A ladder of bounds on the lowest ¹Σ⁺, ³Σ⁺ and ³Π levels of CH₂⁶⁺ (line with spacings R and 2R, R = 1 bohr)

Two electrons move in the continuum around fixed nuclei: H(1), H(2) and C lie on a line in that order, with spacings R and 2R, where R = 1. In atomic units Ĥ = h₁ + h₂ + 1/r₁₂, with h = −∇²/2 − 1/r_H(1) − 1/r_H(2) − 6/r_C. Energies omit the nuclear repulsion, 1/1 + 6/2 + 6/3 = 6. The point group is C∞v, of whose rotations about the z axis only multiples of 45° are used to sort the states. In each of the sectors ¹Σ⁺ (totally symmetric), ³Σ⁺ and ³Π (transforming like x), the levels are E₀ ≤ E₁ ≤ …, with each multiplet counted once. Enclose E₀.

Bounds are rounded outwards (lower ones and ρ down, upper ones up). Percentage gaps come from the printed numbers.

The simplest bound unites the centres. With the hydrogen-like g_A = −∇²/2 − 8/r_A, h = (1/8)g_H(1) + (1/8)g_H(2) + (3/4)g_C, so dropping the repulsion and filling each g's shells gives at least −64 for singlets (1s²) and −40 for triplets (1s 2s). The states of h below −1.42 are counted by the eigenvalues above 1 of its Birman–Schwinger kernel. Expanding that in 1950 Sturmians, with a bound on the rest, shows that eigenvalue number 33 is at most 0.988, so there are only 32: 12×σ + 6×π + 3×δ + φ. Gaussian orbitals |i⟩ approximate those, and 3×π + 6×σ + δ more allow for correlation. Bounds on their residuals prove h ≥ Σ eᵢ|i⟩⟨i| − 1.42(1 − P), where P projects on all 46. These are the main ones used below, with their radius about the centre of charge, their mean inverse distance from each kind of centre (which shows where they sit) and their e:

orbital | √⟨r²⟩ | ⟨1/r_H(1)⟩ | ⟨1/r_H(2)⟩ | ⟨1/r_C⟩ | e
1σ | 0.687 | 0.33 | 0.50 | 6.00 | −18.843
2σ | 0.863 | 0.42 | 0.72 | 1.43 | −5.580
1π | 1.08 | 0.33 | 0.49 | 1.50 | −5.314
3σ | 1.40 | 0.29 | 0.40 | 1.52 | −5.182
4σ | 1.7 | 0.97 | 1.44 | 0.62 | −3.918
2π | 1.7 | 0.46 | 0.65 | 0.67 | −2.999
5σ | 2.0 | 0.42 | 0.53 | 0.65 | −2.774
3π | 2.3 | 0.26 | 0.35 | 0.69 | −2.601
4π | 2.5 | 0.55 | 0.57 | 0.48 | −2.092

¹Σ⁺ has 18·19/2 (σ⊗σ) + 9·10/2 (π⊗π) + 4·5/2 (δ⊗δ) + 1·2/2 (φ⊗φ) = 227 configurations. ³Σ⁺ has 18·17/2 (σ⊗σ) + 9·8/2 (π⊗π) + 4·3/2 (δ⊗δ) = 195 configurations. ³Π has 18·9 (σ⊗π) + 9·4 (π⊗δ) + 4·1 (δ⊗φ) = 202 configurations. Without repulsion a configuration has its bare energy, the sum of its e. A state with an electron outside P is only known to lie above −18.843 − 1.42 = −20.263, a ceiling on every bound from these orbitals. Bazley's projection restores part of the repulsion: by Cauchy–Schwarz, 1/r₁₂ is at least the operator that is (Q r₁₂ Q)⁻¹ on a set Q of configurations and 0 elsewhere, so that replacement lowers every level.

Alone in Q, a configuration is lifted by 1/⟨r₁₂⟩, which is less than its true ⟨1/r₁₂⟩, while the others stay at their bare energies. The lowest few are:

sector | configuration | bare | ⟨r₁₂⟩ | bare + 1/⟨r₁₂⟩ | ⟨1/r₁₂⟩
¹Σ⁺ | (1σ)² | −18.843 − 18.843 = −37.686 | 0.3644 | −34.94 | 3.75
¹Σ⁺ | 1σ 2σ | −18.843 − 5.580 = −24.423 | 0.9824 | −23.41 | 1.41
¹Σ⁺ | 1σ 3σ | −18.843 − 5.182 = −24.025 | 0.9398 | −22.96 | 1.48
¹Σ⁺ | 1σ 4σ | −18.843 − 3.918 = −22.761 | 2.128 | −22.29 | 0.620
³Σ⁺ | 1σ 2σ | −18.843 − 5.580 = −24.423 | 1.012 | −23.43 | 1.21
³Σ⁺ | 1σ 3σ | −18.843 − 5.182 = −24.025 | 0.9684 | −22.99 | 1.24
³Σ⁺ | 1σ 4σ | −18.843 − 3.918 = −22.761 | 2.133 | −22.29 | 0.580
³Σ⁺ | 1σ 5σ | −18.843 − 2.774 = −21.617 | 1.960 | −21.11 | 0.629
³Π | 1σ 1π | −18.843 − 5.314 = −24.157 | 0.8936 | −23.04 | 1.36
³Π | 1σ 2π | −18.843 − 2.999 = −21.842 | 1.866 | −21.31 | 0.652
³Π | 1σ 3π | −18.843 − 2.601 = −21.444 | 1.912 | −20.92 | 0.664
³Π | 1σ 4π | −18.843 − 2.092 = −20.935 | 2.662 | −20.56 | 0.470

With Q made of all configurations of the lowest orbitals (29 s in all), each sector's first two levels are bounded as follows:

orbitals | size of Q in ¹Σ⁺ | E₀ ≥ | E₁ ≥ | size of Q in ³Σ⁺ | E₀ ≥ | E₁ ≥ | size of Q in ³Π | E₀ ≥ | E₁ ≥
1 | 1 | −34.942 | −24.423 | 0 | −24.423 | −24.025 | 0 | −24.157 | −21.842
2 | 3 | −34.909 | −24.025 | 1 | −24.025 | −23.436 | 0 | −24.157 | −21.842
4 | 4 | −34.903 | −24.025 | 1 | −24.025 | −23.436 | 2 | −23.036 | −21.842
5 | 7 | −34.860 | −23.388 | 3 | −23.439 | −22.973 | 3 | −23.031 | −21.842
8 | 13 | −34.853 | −23.361 | 7 | −23.416 | −22.972 | 8 | −23.017 | −21.444
12 | 25 | −34.841 | −23.333 | 16 | −23.394 | −22.968 | 14 | −23.016 | −21.444
18 | 47 | −34.828 | −23.330 | 34 | −23.392 | −22.936 | 36 | −22.987 | −21.278
32 | 106 | −34.818 | −23.321 | 84 | −23.385 | −22.925 | 93 | −22.976 | −21.268
39 | 163 | −34.720 | −23.269 | 136 | −23.351 | −22.876 | 147 | −22.929 | −21.249
46 | 227 | −34.321 | −23.208 | 195 | −23.323 | −22.840 | 202 | −22.884 | −21.242

For a normalized ψ of K symmetrized correlated Gaussians, λ = ⟨Ĥ⟩ is an upper bound and r = (Ĥ − λ)ψ is the residual. If λ < ρ ≤ E₁, then (Ĥ − E₀)(Ĥ − ρ) ≥ 0, which gives Temple's E₀ ≥ λ − ‖r‖²/(ρ − λ). Even with half its kinetic energy, h is certified to stay above −40. So with T the electrons' kinetic energy and any s > 0, Ĥ + c ≥ (T + s)/2 for c = 80 + s/2. Dividing the product by Ĥ + c discounts the residual's short wavelengths, and gives the weighted bound E₀ ≥ λ − μ(ρ + c)/(ρ − λ) for a certified μ ≥ 2⟨r|(T + s)⁻¹|r⟩. Both norms are rounded up far enough to cover the rounding of λ.

¹Σ⁺ has ρ = −23.208, s = 20 and c = 90:

K | λ | ‖r‖² | μ | Temple's bound | weighted bound | seconds
1 | −30.844 | 718 | 5.89 | −124.9 | −82.364 | 0.04
2 | −33.316 | 632 | 1.63 | −95.9 | −44.087 | 0.09
4 | −33.887 | 434 | 0.431 | −74.6 | −36.583 | 0.2
8 | −34.056 | 146 | 0.0428 | −47.6 | −34.320 | 0.2
16 | −34.0723 | 66.8 | 0.00320 | −40.23 | −34.0920 | 0.5
32 | −34.073463 | 21.3 | 0.000151 | −36.04 | −34.074392 | 1.2
64 | −34.0735135 | 8.07 | 4.75×10⁻⁶ | −34.817 | −34.0735427 | 3.1

In the last row ρ − λ = 10.8655135, so the weighted bound subtracts 4.75×10⁻⁶·66.792/10.8655135 ≤ 0.0000292.

³Σ⁺ has ρ = −22.84, s = 20 and c = 90:

K | λ | ‖r‖² | μ | Temple's bound | weighted bound | seconds
4 | −23.140 | 183 | 0.107 | −633.2 | −47.094 | 0.09
8 | −23.234 | 127 | 0.0695 | −345.6 | −35.081 | 0.2
16 | −23.288 | 97.2 | 0.0293 | −240.3 | −27.681 | 0.4
32 | −23.304 | 42.0 | 0.00573 | −113.9 | −24.134 | 1
64 | −23.3069 | 17.6 | 0.000621 | −61.1 | −23.3963 | 2.6
128 | −23.30720 | 8.74 | 6.73×10⁻⁵ | −42.1 | −23.31688 | 6.4
256 | −23.30722 | 6.42 | 1.12×10⁻⁵ | −37.1 | −23.30883 | 22

In the last row ρ − λ = 0.46722, so the weighted bound subtracts 1.12×10⁻⁵·67.16/0.46722 ≤ 0.00161.

³Π has ρ = −21.242, s = 20 and c = 90 (its Gaussians also reach ³Φ, which Bazley's bound puts above −20.263):

K | λ | ‖r‖² | μ | Temple's bound | weighted bound | seconds
2 | −22.093 | 365 | 1.25 | −451.1 | −123.089 | 0.06
4 | −22.665 | 265 | 0.354 | −208.9 | −39.770 | 0.1
8 | −22.835 | 149 | 0.0596 | −116.4 | −25.408 | 0.3
16 | −22.860 | 53.9 | 0.00474 | −56.2 | −23.062 | 0.7
32 | −22.8633 | 20.7 | 0.000541 | −35.7 | −22.8863 | 1.6
64 | −22.86359 | 9.66 | 0.000102 | −28.83 | −22.86792 | 3.4
128 | −22.86362 | 8.10 | 2.97×10⁻⁵ | −27.86 | −22.86488 | 12

In the last row ρ − λ = 1.62162, so the weighted bound subtracts 2.97×10⁻⁵·68.758/1.62162 ≤ 0.00126.

Here are the lower bounds together. In brackets is each one's gap to the best upper bound, relative to the ionization energy (the ion's ground energy, from a separate trial function, less this level's upper bound: −18.834 + 34.073 = 15.239 for ¹Σ⁺, −18.834 + 23.307 = 4.473 for ³Σ⁺, −18.834 + 22.863 = 4.029 for ³Π).

method | ¹Σ⁺ | ³Σ⁺ | ³Π
united centres | −64 (196%) | −40 (373%) | −40 (425%)
bare | −37.686 (24%) | −24.423 (25%) | −24.157 (32%)
Bazley, one configuration | −34.942 (5.7%) | −24.025 (16%) | −23.038 (4.3%)
Bazley, 46 orbitals | −34.321 (1.6%) | −23.323 (0.35%) | −22.884 (0.51%)
Temple | −34.817 (4.9%) | −37.1 (308%) | −27.86 (124%)
weighted | −34.0735427 (0.00019%) | −23.30883 (0.036%) | −22.86488 (0.031%)
E₀ ∈ | [−34.0735427, −34.0735135] | [−23.30883, −23.30722] | [−22.86488, −22.86362]

³Σ⁺ − ¹Σ⁺ is in [10.7646835, 10.7663227], and the first row whose bound on ³Σ⁺ proves that order is "bare". ³Π − ¹Σ⁺ is in [11.2086335, 11.2099227], and the first row whose bound on ³Π proves that order is "bare". Adding 6 for the centres puts ¹Σ⁺ above −28.074, at least 4.273 above separated ground-state C⁴⁺ + H⁺ + H⁺ (at most −(6 − 5/16)² ≤ −32.347, by a screened 1s² trial function). Adding 6 for the centres puts ³Σ⁺ above −17.309, at least 1.191 above separated ground-state C⁵⁺ + H + H⁺ (−18 − 1/2 = −18.5). The lowest triplet is ³Σ⁺, as the same methods give ³Π ≥ −22.86488, ³Δ ≥ −20.943 and at least −20.263 in every other sector. The last trial functions have these means, which are not bounds (Σ runs over the electrons, and equivalent centres are averaged):

state | kinetic energy | r₁₂ | 1/r₁₂ | Σ1/r_H(1) | Σ1/r_H(2) | Σ1/r_C
¹Σ⁺ | 32.404 | 0.395 | 3.439 | 0.667 | 1.001 | 11.375
³Σ⁺ | 20.864 | 1.21 | 1.009 | 0.797 | 1.308 | 7.179
³Π | 21.266 | 1.01 | 1.204 | 0.666 | 0.988 | 7.280